CO₂²¹⁺ as a scalene triangle: a lower bound from the local energy of a combination of Slater functions

An electron moves around these fixed nuclei, with positions (x, y, z) in bohr:
  1: charge 6 at (−0.15, 0.05, 0)
  2: charge 8 at (−0.05, −0.06, 0)
  3: charge 8 at (0.11, 0.04, 0)
E is the ground-state energy. In atomic units, without the constant repulsion between the nuclei, H = −∇²/2 + V, where V is the sum over the nuclei of −(charge)/(distance from the nucleus). Write Δ for ∇².
A variational calculation with many Gaussians gives E ≈ −114.08 (computed). The task is to prove a lower bound without a basis set.

Terms that are alike share a coefficient, and are written as sums:
  Σ is over all the nuclei
  Σ_A is over nucleus 1
  Σ_B is over nucleus 2
  Σ_K is over the pair (1, 2), 0.15 apart
  Σ_L is over the pair (2, 3), 0.19 apart
  Σ_M is over the pair (1, 3), 0.26 apart
Inside a sum, a is the electron's distance from the first nucleus and b from the second. So |∇a| = 1 and Δa = 2/a, and c = ∇a·∇b is the cosine of the angle between the directions to the two nuclei. Also r² = x² + y² + z².

For a positive function P, which may have cusps but no kink across a surface, the local energy of φ = P is
  W = Hφ/φ = V − ΔP/(2P).
For any state ψ, integration by parts gives ⟨ψ|H − W|ψ⟩ = ∫|∇ψ − ψ∇φ/φ|²/2 ≥ 0, so E ≥ inf W (Barta's inequality). If P is a linear combination of fixed functions, W ≥ a given bound is one linear constraint on the coefficients for each point, so the best bound comes from linear programs, and needs no integrals. Only a few constraints are active. Adding a multiple of f to P changes W at the rate ((V − W)f − Δf/2)/P. The sum of these rates, weighted by the active constraints' Lagrange multipliers, is the rate at which the best bound starts to change, so it gives the coefficient's sign. The exception is an f that outgrows P far away, as a negative coefficient would then make P negative. Limits are for ε → 0⁺. Where W diverges, the constraint is that its leading coefficient is not negative, and the rates are those of that coefficient. The rates use the printed coefficients. Multipliers and optimized values are only computed. The multipliers add up to 1, apart from those where W diverges, and negligible ones are left out. “Proved” means that P > 0 and W ≥ the bound were verified for all configurations by interval arithmetic on boxes, with 1/r as a coordinate far away, and with each pole bounded through its coefficient. Proved bounds are rounded down, and the gaps and their percentages come from the bounds and E as printed.

Far away, W tends to −k²/2 if P falls off as exp(−kr), so the bound can only approach E if k ≤ √(−2E) ≈ 15.1. Start with equal orbitals on all the nuclei, P = Σ(exp(−13a)). At a nucleus, W has a pole with coefficient 13/P minus the charge. For one nucleus of each kind:
  nucleus 1: P ≈ 1.179, coefficient 5.026
  nucleus 2: P ≈ 1.231, coefficient 2.561
  nucleus 3: P ≈ 1.120, coefficient 3.607
No pole is negative, and E ≥ −161 is proved, which leaves a gap of 47 to the computed E. W is lowest at (0, 0.02, 0), 0.094 from nucleus 2, which is constraint (1).

Each new term comes from a scan of simple ones, with exponents and constants sized from the variational calculation. Every candidate in turn is added, with all the coefficients roughly optimized, and is set aside if that fails or makes them very large. One of the rest is picked by how close its bound comes to the computed E, with a penalty for a long formula. The other candidates shown are sampled afterwards, favouring those that gain, but leaving out any that beat it or nearly tie. Pairs of the candidates shown are tried too, though some may be skipped. A pair is kept only if it looks clearly better than those tried that include the term picked and have no tiny coefficient. The search also tries dropping a term that it added earlier. These tries are reported only when they are adopted.

Round 1. About 130 candidates are tried for a term βf, including these:
  f = Σ_L(ab exp(−10a − 10b)), Δf = Σ_L((2a/b + 2b/a − 20a(2 + c) − 20b(2 + c) + 2c + 200ab(1 + c)) exp(−10a − 10b)).
  f = Σ_K(b exp(−13a)), Δf = Σ_K((2/b − 26b/a + 169b − 26c) exp(−13a)). It outgrows P far away, so β ≥ 0.
  f = exp(−20√(0.02 + r²)), Δf = (400r²/(0.02 + r²) + 20r²/((0.02 + r²)√(0.02 + r²)) − 60/√(0.02 + r²)) exp(−20√(0.02 + r²)).
  f = Σ_M(exp(−10a − 10b)), Δf = Σ_M((−20/a − 20/b + 200 + 200c) exp(−10a − 10b)).
  f = y² exp(−20√(0.02 + r²)), Δf = (2 + 400r²y²/(0.02 + r²) + 20r²y²/((0.02 + r²)√(0.02 + r²)) − 140y²/√(0.02 + r²)) exp(−20√(0.02 + r²)).
  f = Σ_B(a² exp(−13a)), Δf = Σ_B((6 − 78a + 169a²) exp(−13a)). It outgrows P far away, so β ≥ 0.
  f = Σ_M(exp(−10.4a − 2.6b)), Δf = Σ_M((−20.8/a − 5.2/b + 6.76(17 + 8c)) exp(−10.4a − 2.6b)).
With all the coefficients optimized again:
  f | rate at (1) | best β | bound
  Σ_L(ab exp(−10a − 10b)) | 0.13 | 57 | −156
  Σ_K(b exp(−13a)) | −1.9 | no gain (meaning under about 1% of what is left to gain)
  exp(−20√(0.02 + r²)) | 15 | 6.7 | −145
  Σ_M(exp(−10a − 10b)) | 12 | 3.7 | −147
  y² exp(−20√(0.02 + r²)) | −0.071 | −65 | −157
  Σ_B(a² exp(−13a)) | −0.17 | no gain
  Σ_M(exp(−10.4a − 2.6b)) | 5.5 | 0.93 | −159
Keep exp(−20√(0.02 + r²)), so that P = Σ(exp(−13a)) + β exp(−20√(0.02 + r²)).
With β = 6, E ≥ −145 is proved, which leaves a gap of 31.
At the optimum, the active constraint is:
  (1) (−0.096, −0.019, 0), 0.062 from nucleus 2: multiplier 1

Round 2. About 130 candidates are tried for a term γf, including these:
  f = Σ_K((a − b) exp(−13a)), Δf = Σ_K((2/a − 2/b − 52 + 26b/a + 169a − 169b + 26c) exp(−13a)).
  f = Σ_K(ab exp(−6.5a − 6.5b)), Δf = Σ_K((2a/b + 2b/a − 13a(2 + c) − 13b(2 + c) + 2c + 84.5ab(1 + c)) exp(−6.5a − 6.5b)). It outgrows P far away, so γ ≥ 0.
  f = Σ_K(exp(−13b)/(0.3 + a)), Δf = Σ_K((−26/(b(0.3 + a)) + 169/(0.3 + a) − 2/(a(0.3 + a)²) + 26c/(0.3 + a)² + 2/(0.3 + a)³) exp(−13b)).
  f = Σ_L(b exp(−13a)), Δf = Σ_L((2/b − 26b/a + 169b − 26c) exp(−13a)). It outgrows P far away, so γ ≥ 0.
  f = Σ_B(a² exp(−13a)). It outgrows P far away, so γ ≥ 0.
With all the coefficients optimized again:
  f | rate at (1) | best γ | bound
  Σ_K((a − b) exp(−13a)) | 9.4 | 2.7 | −125
  Σ_K(ab exp(−6.5a − 6.5b)) | −0.24 | no gain
  Σ_K(exp(−13b)/(0.3 + a)) | 100 | 0.28 | −128
  Σ_L(b exp(−13a)) | 4.3 | 3.1 | −140
  Σ_B(a² exp(−13a)) | −0.55 | no gain
Keep Σ_K((a − b) exp(−13a)), so that P = Σ(exp(−13a)) + β exp(−20√(0.02 + r²)) + γ Σ_K((a − b) exp(−13a)).
With γ = 2.7 and β = 4, E ≥ −125.4 is proved, which leaves a gap of 11.
At the optimum, the active constraints are:
  (1) (−0.03, 0.17, 0), 0.17 from nucleus 1: multiplier 1
  (2) (ε − 0.15, 0.05, 0), on nucleus 1: the coefficient of 1/ε in W, multiplier 0.19

Round 3. About 130 candidates are tried for a term δf, including these:
  f = Σ_B(a exp(−13a)), Δf = Σ_B((2/a − 52 + 169a) exp(−13a)). It outgrows P far away, so δ ≥ 0.
  f = Σ_M((b − a) exp(−13b)), Δf = Σ_M((−2/a + 2/b − 52 + 26a/b − 169a + 169b + 26c) exp(−13b)).
  f = Σ_A(exp(−13a)/(0.3 + a)), Δf = Σ_A((−26/(a(0.3 + a)) + 169/(0.3 + a) − 2/(a(0.3 + a)²) + 26/(0.3 + a)² + 2/(0.3 + a)³) exp(−13a)).
  f = Σ_B(exp(−13a)/(0.3 + a)), Δf = Σ_B((−26/(a(0.3 + a)) + 169/(0.3 + a) − 2/(a(0.3 + a)²) + 26/(0.3 + a)² + 2/(0.3 + a)³) exp(−13a)).
  f = Σ_L(ab exp(−6.5a − 6.5b)), Δf = Σ_L((2a/b + 2b/a − 13a(2 + c) − 13b(2 + c) + 2c + 84.5ab(1 + c)) exp(−6.5a − 6.5b)). It outgrows P far away, so δ ≥ 0.
With all the coefficients optimized again:
  f | rates at (1), (2) | weighted sum | best δ | bound
  Σ_B(a exp(−13a)) | 0.96, −0.16 | 0.93 | 0.50 | −124.8
  Σ_M((b − a) exp(−13b)) | 4.3, −0.024 | 4.3 | 1.0 | −122.4
  Σ_A(exp(−13a)/(0.3 + a)) | −12, 41 | −4.2 | −0.050 | −125.0
  Σ_B(exp(−13a)/(0.3 + a)) | −12, −2.4 | −12 | −0.019 | −125.0
  Σ_L(ab exp(−6.5a − 6.5b)) | 0.50, −0.020 | 0.50 | 2.9 | −123.9
Keep Σ_M((b − a) exp(−13b)), so that P = Σ(exp(−13a)) + β exp(−20√(0.02 + r²)) + γ Σ_K((a − b) exp(−13a)) + δ Σ_M((b − a) exp(−13b)).
With δ = 1, γ = 2.5 and β = 5, E ≥ −122.5 is proved, which leaves a gap of 8.4.
At the optimum, the active constraints are:
  (1) (0.124, −0.113, 0), 0.15 from nucleus 3: multiplier 0.94
  (2) (0.09, −0.005, 0), 0.049 from nucleus 3: multiplier 0.04
  (3) (−0.07, −0.02, 0), 0.045 from nucleus 2: multiplier 0.02

Round 4. So far k = 13. Try other values in P = Σ(exp(−ka)) + β exp(−20√(0.02 + r²)) + γ Σ_K((a − b) exp(−ka)) + δ Σ_M((b − a) exp(−kb)), optimizing the coefficients for each:
  k = 10: −194.5
  k = 12: −130.8
  k = 13: −122.4
  k = 14: −127.7
  k = 15: −134.7
So k stays at 13.

Round 5. About 130 candidates are tried for a term ηf, including these:
  f = Σ_L((b − a) exp(−13b)), Δf = Σ_L((−2/a + 2/b − 52 + 26a/b − 169a + 169b + 26c) exp(−13b)).
  f = Σ_M(ab exp(−10a − 10b)), Δf = Σ_M((2a/b + 2b/a − 20a(2 + c) − 20b(2 + c) + 2c + 200ab(1 + c)) exp(−10a − 10b)).
  f = Σ_L(b exp(−13a)). It outgrows P far away, so η ≥ 0.
  f = Σ_A(exp(−13a)), Δf = Σ_A((169 − 26/a) exp(−13a)).
  f = x² exp(−20√(0.02 + r²)), Δf = (2 + 400r²x²/(0.02 + r²) + 20r²x²/((0.02 + r²)√(0.02 + r²)) − 140x²/√(0.02 + r²)) exp(−20√(0.02 + r²)).
With all the coefficients optimized again:
  f | rates at (1), (2), (3) | weighted sum | best η | bound
  Σ_L((b − a) exp(−13b)) | 3.2, 1.6, 0.25 | 3.1 | 0.53 | −120.9
  Σ_M(ab exp(−10a − 10b)) | 0.051, −0.14, −0.070 | 0.041 | 7.8 | −122.1
  Σ_L(b exp(−13a)) | −0.79, −6.3, 3.0 | −0.93 | no gain
  Σ_A(exp(−13a)) | −2.0, −7.7, −26 | −2.7 | −0.20 | −121.9
  x² exp(−20√(0.02 + r²)) | 0.078, 0.036, 0.0045 | 0.075 | 7.2 | −122.0
Keep Σ_L((b − a) exp(−13b)), so that P = Σ(exp(−13a)) + β exp(−20√(0.02 + r²)) + γ Σ_K((a − b) exp(−13a)) + δ Σ_M((b − a) exp(−13b)) + η Σ_L((b − a) exp(−13b)).
With η = 0.5, δ = 1, γ = 2.7 and β = 3.5, E ≥ −121.1 is proved, which leaves a gap of 7.0.
The search went further, but those steps are left out, as each gained little or was not proved.

In all, P = Σ(exp(−13a)) + 3.5 exp(−20√(0.02 + r²)) + 2.7 Σ_K((a − b) exp(−13a)) + Σ_M((b − a) exp(−13b)) + 0.5 Σ_L((b − a) exp(−13b))
gives E ≥ −121.1. The gap is 6.2% of the binding energy, −E.